OHe⁹⁺ at a bond length of 0.3: a short moment bootstrap, with its complete proof

An electron moves around two fixed nuclei on the z axis: A, of charge 8, at z = −0.15, and B, of charge 2, at z = 0.15. Its distances are a from A and b from B. E is the ground-state energy. In atomic units, without the constant Coulomb energy between A and B,
  H = −∇²/2 + V, with V = −8/a − 2/b.
A large variational calculation gives a computed E, which guides the searches but is not used in the proofs. The task is to bound E from both sides without a basis set, by a proof that can be checked by hand.

Use the prolate spheroidal coordinates λ = 10(a + b)/3 and μ = 10(a − b)/3, and let p = λ² − μ², so that λ ≥ 1, −1 ≤ μ ≤ 1 and V = 40μ/p − 200λ/(3p). The lowest state is unique and has no nodes, so it is a function of λ and μ. With Δ = ∇²,
  |∇λ|² = 400(λ² − 1)/(9p), |∇μ|² = 400(1 − μ²)/(9p), ∇λ·∇μ = 0, Δλ = 800λ/(9p), Δμ = −800μ/(9p).

Let ψ be the lowest state, ⟨X⟩ the mean of X with weight |ψ|², and g = ∇ ln ψ. For any function f, ⟨f(H − E)⟩ = 0, which after integrating by parts reads
  ⟨f|g|²/2 + f(V − E) − Δf/4⟩ = 0.
For any vector field Y, integrating by parts gives
  ⟨Y·g + div Y/2⟩ = 0,
where div(h∇v) = ∇h·∇v + hΔv. Here Y and ∇f must stay bounded near the charges, have no jumps, and grow at most like a power, so that no boundary term is left. The bootstrap keeps a few of these identities, forgets that they come from a wave function, and allows any probability distribution of the configuration and of g that satisfies them. The bound is the lowest energy of any allowed distribution. An identity that this distribution already satisfies can't improve it alone. One that it violates may not either, if other distributions tie with it. To prove a bound, add the identities with multipliers, so that f and Y become sums. Completing the square in g gives
  ⟨f(V − E) − Δf/4 + div Y/2 − |Y|²/(2f)⟩ ≤ 0, provided that f ≥ 0.
So if the function in these brackets is nowhere negative with E₀ in place of E, then (E − E₀)⟨f⟩ ≥ 0, and E ≥ E₀. “Proved” means that this was verified rigorously for all configurations by Bernstein subdivision. Proved bounds are rounded outwards, the window comes from the printed bounds, and its percentage is rounded up. Limits are for ε → 0⁺, and a vanishing probability can still add to a mean that is large there. The distributions are rounded, so they meet even the kept identities only to within about 3% of their terms.

Each round scans a list of 18 simple identities for single additions, taking each f with its matching Y. It also looks for groups, by adding all the identities up to some degree and, if they gain, dropping the least useful in turn. It sets aside additions that gain too little, are numerically doubtful, or would bring more than 6 new identities or 12 in all. Of the rest it keeps the one with the largest estimate of ln(old gap/new gap)/(n + 1), even if another has a better bound. Here n is the number of identities added, and the gap is to the computed E. Any other additions shown are picked afterwards, and only if their bounds are worse and don't nearly tie. The tests on the distributions also come afterwards, and play no part in the choice.

Start with (1) and (2):
  (1) f = 1: ⟨|g|²⟩/2 + 40⟨μ/p⟩ − 200⟨λ/p⟩/3 − E = 0.
  (2) Y = ∇λ: ⟨∇λ·g⟩ + 400⟨λ/p⟩/9 = 0.
With f = 1 and Y = 2.4∇λ, E ≥ −128 is proved.
The allowed distribution with the lowest energy is about this one (computed), which no wave function has:
  probability 1 at λ = 1/ε + 1, μ = 0 (far away, in the midplane), with g = −2.4∇λ
  probability 4.8ε at λ = 1, μ = ε − 1 (at A), with g = −2.4∇λ

Round 1. Some of the candidate identities, tested on this distribution with E = −128:
  (3) f = λ: ⟨λ|g|²⟩/2 − 200⟨λ/p⟩/9 − 200⟨λ²/p⟩/3 + 40⟨λμ/p⟩ − E⟨λ⟩ = 0.
    Here the left side tends to +∞.
  (4) Y = λ∇λ: ⟨λ∇λ·g⟩ + 200⟨λ²/p⟩/3 − 200⟨1/p⟩/9 = 0.
    Here the left side tends to −∞.
  (5) f = μ: ⟨μ|g|²⟩/2 + 200⟨μ/p⟩/9 − 200⟨λμ/p⟩/3 + 40⟨μ²/p⟩ − E⟨μ⟩ = 0.
    Here the left side is 0 − 53 + 160 + 96 + 0 ≈ 203.
  (6) Y = μ∇λ: ⟨μ∇λ·g⟩ + 400⟨λμ/p⟩/9 = 0.
    Here the left side is 0 − 107 ≈ −107.
  (7) Y = ∇μ: ⟨∇μ·g⟩ − 400⟨μ/p⟩/9 = 0.
    Here the left side is 0 + 107 ≈ 107.
  (8) Y = λ∇μ: ⟨λ∇μ·g⟩ − 400⟨λμ/p⟩/9 = 0.
    Here the left side is 0 + 107 ≈ 107.
  (9) Y = μ∇μ: ⟨μ∇μ·g⟩ + 200⟨1/p⟩/9 − 200⟨μ²/p⟩/3 = 0.
    Here the left side is 0 + 53 − 160 ≈ −107.
Adding identities to those kept so far would give (computed):
  (3) and (4): E ≥ −112
  (5) and (6): E ≥ −106
  (7): E ≥ −50
  (8): E ≥ −68
  (9): E ≥ −48
  (7) and (9): E ≥ −40
Keep (7) and (9). With f = 1 and Y = 1.29∇λ + (0.92 − 0.25μ)∇μ, E ≥ −40.11 is proved.
The allowed distribution with the lowest energy is about this one (computed), which no wave function has:
  probability 0.907 at λ = 1.46, μ = −0.7 (0.11 from A), with g = −1.29∇λ − 1.1∇μ
  probability 0.093 at λ = 1.46, μ = 1 (on the axis, 0.069 from B), with g = −1.29∇λ − 0.67∇μ

Round 2. Some of the candidate identities, tested on this distribution with E = −40.11:
  (10) f = λμ: ⟨λμ|g|²⟩/2 + 40⟨λμ²/p⟩ − 200⟨λ²μ/p⟩/3 − E⟨λμ⟩ = 0.
    Here the left side is −26.4 + 20.6 + 43.3 − 31.7 ≈ 5.8.
  (11) Y = λμ∇λ: ⟨λμ∇λ·g⟩ + 200⟨λ²μ/p⟩/3 − 200⟨μ/p⟩/9 = 0.
    Here the left side is 28.8 − 43.3 + 6.8 ≈ −7.7.
  (12) Y = μ²∇λ: ⟨μ²∇λ·g⟩ + 400⟨λμ²/p⟩/9 = 0.
    Here the left side is −22.9 + 22.9 ≈ 0.0.
  (13) Y = μ²∇μ: ⟨μ²∇μ·g⟩ + 400⟨μ/p⟩/9 − 800⟨μ³/p⟩/9 = 0.
    Here the left side is −6.8 − 13.5 + 9.5 ≈ −10.8.
  (5) as above.
    Here the left side is −18.0 − 6.8 + 29.6 + 14.1 − 21.7 ≈ −2.8.
  (6) as above.
    Here the left side is 19.8 − 19.8 ≈ 0.0.
Adding identities to those kept so far would give (computed):
  (10) and (11): no gain (meaning under about 1% of what is left to gain)
  (12): no gain
  (13): E ≥ −39.21
  (5) and (6): E ≥ −39.38
Keep (13). The optimum is near f = 1 and Y = 1.27∇λ + (0.992 − 0.25μ − 0.0919μ²)∇μ.
The search goes on, and adds identities in two more rounds. A short proof is then sought for each round in turn, from the last back, and this is the latest round that gives one. The best bound proved along the way, by Bernstein subdivision, is E ≥ −38.769, with f = 1 − 0.097μ + 0.0053λ² − 0.111μ² and Y = (1.2235 + 0.047λ − 0.12μ − 0.15μ²)∇λ + (0.9687 − 0.435μ − 0.195μ²)∇μ.

No short proof is found for E₀ = −39.3, so settle for E₀ = −39.4. Try larger and larger scales for the multipliers, rounding them to whole numbers one at a time and optimizing the rest again. The shortest proof found has f = 40 and Y = 51∇λ + (40 − 10μ − 4μ²)∇μ. Then
  Δf = 0
  div Y = −800(5 − 51λ + 44μ − 15μ² − 8μ³)/(9p)
  |Y|² = 115600(λ² − 1)/p + 400(1 − μ²)(40 − 10μ − 4μ²)²/(9p)
  U = f(V − E₀) − Δf/4 + div Y/2 = 8(1773p − 50(5 + 9λ + 8μ − 15μ² − 8μ³))/(9p)
No term of f is negative, so it remains to show that 2fU ≥ |Y|². Multiply by D = 9(λ² − μ²), which is positive:
  2DU = −4000 − 7200λ − 6400μ + 28368λ² − 16368μ² + 6400μ³
  D|Y|² = −400400 − 320000μ + 1040400λ² − 728000μ² + 352000μ³ + 94400μ⁴ − 32000μ⁵ − 6400μ⁶
  N = D(2fU − |Y|²) = 240400 − 288000λ + 64000μ + 94320λ² + 73280μ² − 96000μ³ − 94400μ⁴ + 32000μ⁵ + 6400μ⁶
N/(Df²) is lowest near λ = 1.6, μ = −1, so try simple squares, including some that are small there, along with factors that can't be negative in any configuration, and choose among them by linear programming:
  N = 14000(3 − 2λ)² + 6800(1 + 3μ)²(1 − μ²) + 1500(8 − 5λ)² + 21600μ²(1 − μ)(1 − μ²) + 5200(1 + μ)²(1 − μ²)² + 6400(1 + μ)³(1 − μ) + 820λ² + 2480μ² + 1200μ⁶
In the final forms, every term is a product of squares and of factors that are nonnegative in the allowed ranges, so N ≥ 0 everywhere, and E ≥ −39.4.

For an upper bound, try ψ = P exp(−S), with S = αλ and P a polynomial. With the parameters optimized (computed), a constant polynomial gives −30.882. Add up to three more terms, one at a time, for as long as each closes at least 5% of the gap to the computed E and leaves the working short.
For the first of them, 10 candidates are tried. The best, and a few of those that do clearly worse, would give:
  λ²: −30.887
  μ: −36.947
  μ²: −31.218
Keep μ.
The other nine are tried for the next term, and are listed in the same way:
  μ²: −38.551
  λ²μ²: −37.738
  λ²: −36.947
Keep μ².
The other eight are tried for the next term, and are listed in the same way:
  λ²μ²: −38.551
  μ³: −38.684
  λ³: −38.551
  λ: −38.551
Keep μ³.

Take S = 14λ/11 and P = 42 − 43μ + 29μ² − 11μ³. By the variational principle E ≤ ⟨WP² + |∇P|²/2⟩/⟨P²⟩, where ⟨X⟩ is now the mean of X with weight exp(−2S). Here
  W = V + ΔS/2 − |∇S|²/2 = 40(980 − 275λ + 1089μ − 980λ²)/(1089p)
  P² = 1764 − 3612μ + 4285μ² − 3418μ³ + 1787μ⁴ − 638μ⁵ + 121μ⁶
  |∇P|²/2 = 200(1849 − 4988μ + 4353μ² + 1160μ³ − 5113μ⁴ + 3828μ⁵ − 1089μ⁶)/(9p)
The volume element is proportional to λ² − μ², with μ from −1 to 1 and λ from 1 to ∞. Every integrand is then a polynomial times exp(−kλ), and the integrals Aₙ of λⁿ exp(−kλ) obey Aₙ = A₀ + nAₙ₋₁/k.
With the exact means, ⟨P²⟩ ≈ 3269.06 and ⟨WP² + |∇P|²/2⟩ ≈ −126460, which proves E ≤ −38.683.

Together, −39.4 ≤ E ≤ −38.683, a window of 0.717. The continuum starts at 0, so the state is bound, and the window is at most 1.9% of its binding energy.